Self-gravitating matter in 3D: 17 fermions (13 up, 4 down)

In the 3D continuum, with ħ = G = m = 1, 17 fermions (13 up, 4 down) have H = Σ pᵢ²/2 − Σ 1/rᵢⱼ, with 136 pairs. Bound the lowest energy E at zero total momentum.

Final and intermediate bounds are rounded outwards (lower ones down, upper ones up). Gaps come from the printed bounds.

1. Pairs. Since Σ pᵢ² = Σ (pᵢ − pⱼ)²/17, H is 2/17 of a sum over pairs of −∇² − 17/(2r), whose lowest even and odd levels are −289/16 and −289/64. Ignoring the Pauli principle, E ≥ −16·(289/16) = −289.
The swaps of internal states sum to at least the total content (column − row) of the Young diagram with rows 13, 4, which is 78 + 2 = 80. So on average at least 108 pairs are odd in space, and E ≥ −(2/17)(28·(289/16) + 108·(289/64)) = −935/8 ≥ −116.9.

2. Each particle as a nucleus. Following Lévy-Leblond, H = Σᵢ Σⱼ (pⱼ²/32 − 1/(2rᵢⱼ)) over j ≠ i. For each i the other 16 are independent fermions with levels −2/n², where n = 1, 2, 3, … has 1, 4, 9, … orbitals.
For 13 choices of i they fill the shells as 2, 7, 7, and Σ 1/n² = 2 + 7/4 + 7/9 = 163/36.
For four choices of i they fill the shells as 2, 6, 8, and Σ 1/n² = 2 + 6/4 + 8/9 = 79/18.
So E ≥ −2·(13·(163/36) + 4·(79/18)) = −917/6 ≥ −152.9.

3. A determinant. Fill the unit oscillator's orbitals, labelled by Cartesian quanta: (0,0,0) (1,0,0) (0,1,0) (0,0,1) (2,0,0) (1,1,0) (1,0,1) (0,2,0) (0,1,1) (0,0,2) (3,0,0) (0,3,0) (0,0,3) for spin up; (0,0,0) (1,0,0) (0,1,0) (0,0,1) for spin down. The pair distribution follows from the form factors ⟨a|e^(ik·r)|b⟩, quoted without e^(−x/2), where x = k²/2. Each mode contributes the Laguerre polynomial Lₙ(y) on the diagonal, and the squared modulus (m!/n!)y^(n−m)[Lₘ^(n−m)(y)]² between m < n quanta, with y half the square of that component of k.
Averaged over directions, the square of the diagonal form factors' sum is 289 − 306x + 128.6x² − 967x³/35 + 116x⁴/35 − 17x⁵/77 + 241x⁶/36036.
Exchange removes the sum of all squared moduli, 13 + 6.8x² − 62x³/35 + 13x⁴/21 − 5x⁵/77 + 241x⁶/36036 (spin up) and 4 + x² (spin down).
Halving the rest, Σ⟨e^(ik·rᵢⱼ)⟩ = (136 − 153x + 60.4x² − 181x³/14 + 283x⁴/210 − 6x⁵/77)e^(−x). By Fourier transformation, xʲe^(−x) adds to ⟨rˢ⟩ the Gaussian's value times (−s/2)(1 − s/2)…(j − 1 − s/2).
In Σ⟨1/rᵢⱼ⟩ the powers of x count as 1, 1/2, 3/4, 15/8, … times √(2/π), which gives (136 − 153/2 + 45.3 − 2715/112 + 283/32 − 405/176)·√(2/π) ≥ 69.496.
No particle can lose a quantum, so the centre of mass is in its ground state, and the relative motion has the oscillator energy 27 + 24 = 51, half of it kinetic.
The best dilation gives E ≤ −69.496²/102 ≤ −47.3. Jensen's inequality with Σ⟨rᵢⱼ²⟩ = 867 would have given only −136³/(867·102) ≤ −28.4.

Result: −116.9 ≤ E ≤ −47.3. Relative to the trial state's total binding, 47.3, the gaps are 511% (pairs), 147% (even and odd pairs) and 223% (Lévy-Leblond). As bosons in one Gaussian, the 17 would reach −(136·√(2/π))²/48 ≤ −245.3, so the Pauli principle costs at least 128.4.

Second case. With ħ = G = m = 1, 17 fermions (12 up, 5 down) have H = Σ pᵢ²/2 − Σ 1/rᵢⱼ, with 136 pairs.

1. Pairs. Since Σ pᵢ² = Σ (pᵢ − pⱼ)²/17, H is 2/17 of a sum over pairs of −∇² − 17/(2r), whose lowest even and odd levels are −289/16 and −289/64. Ignoring the Pauli principle, E ≥ −16·(289/16) = −289.
The swaps of internal states sum to at least the total content (column − row) of the Young diagram with rows 12, 5, which is 66 + 5 = 71. So on average at least 207/2 pairs are odd in space, and E ≥ −(2/17)((65/2)(289/16) + (207/2)(289/64)) = −7939/64 ≥ −124.1.

2. Each particle as a nucleus. Following Lévy-Leblond, H = Σᵢ Σⱼ (pⱼ²/32 − 1/(2rᵢⱼ)) over j ≠ i. For each i the other 16 are independent fermions with levels −2/n², where n = 1, 2, 3, … has 1, 4, 9, … orbitals.
For twelve choices of i they fill the shells as 2, 8, 6, and Σ 1/n² = 2 + 8/4 + 6/9 = 14/3.
For five choices of i they fill the shells as 2, 7, 7, and Σ 1/n² = 2 + 7/4 + 7/9 = 163/36.
So E ≥ −2·(12·(14/3) + 5·(163/36)) = −2831/18 ≥ −157.3.

3. A determinant. Fill the unit oscillator's orbitals, labelled by Cartesian quanta: (0,0,0) (1,0,0) (0,1,0) (0,0,1) (2,0,0) (1,1,0) (1,0,1) (0,2,0) (0,1,1) (0,0,2) (3,0,0) (0,3,0) for spin up; (0,0,0) (1,0,0) (0,1,0) (0,0,1) (2,0,0) for spin down.
Averaged over directions, the square of the diagonal form factors' sum is 289 − 884x/3 + 117.6x² − 23.6x³ + 2468x⁴/945 − 10x⁵/63 + 118x⁶/27027.
Exchange removes the sum of all squared moduli, 12 + 6.2x² − 53x³/35 + 125x⁴/252 − 10x⁵/231 + 118x⁶/27027 (spin up) and 5 + 1.4x² − 3x³/35 + x⁴/36 (spin down).
Halving the rest, Σ⟨e^(ik·rᵢⱼ)⟩ = (136 − 442x/3 + 55x² − 11x³ + 1973x⁴/1890 − 40x⁵/693)e^(−x).
In Σ⟨1/rᵢⱼ⟩ the powers of x count as 1, 1/2, 3/4, 15/8, … times √(2/π), which gives (136 − 221/3 + 165/4 − 165/8 + 1973/288 − 75/44)·√(2/π) ≥ 70.297.
No particle can lose a quantum, so the centre of mass is in its ground state, and the relative motion has the oscillator energy 26 + 24 = 50, half of it kinetic.
The best dilation gives E ≤ −70.297²/100 ≤ −49.4. Jensen's inequality with Σ⟨rᵢⱼ²⟩ = 850 would have given only −136³/(850·100) ≤ −29.5.

Result: −124.1 ≤ E ≤ −49.4. Relative to the trial state's total binding, 49.4, the gaps are 485% (pairs), 151% (even and odd pairs) and 218% (Lévy-Leblond). As bosons in one Gaussian, the 17 would reach −(136·√(2/π))²/48 ≤ −245.3, so the Pauli principle costs at least 121.2.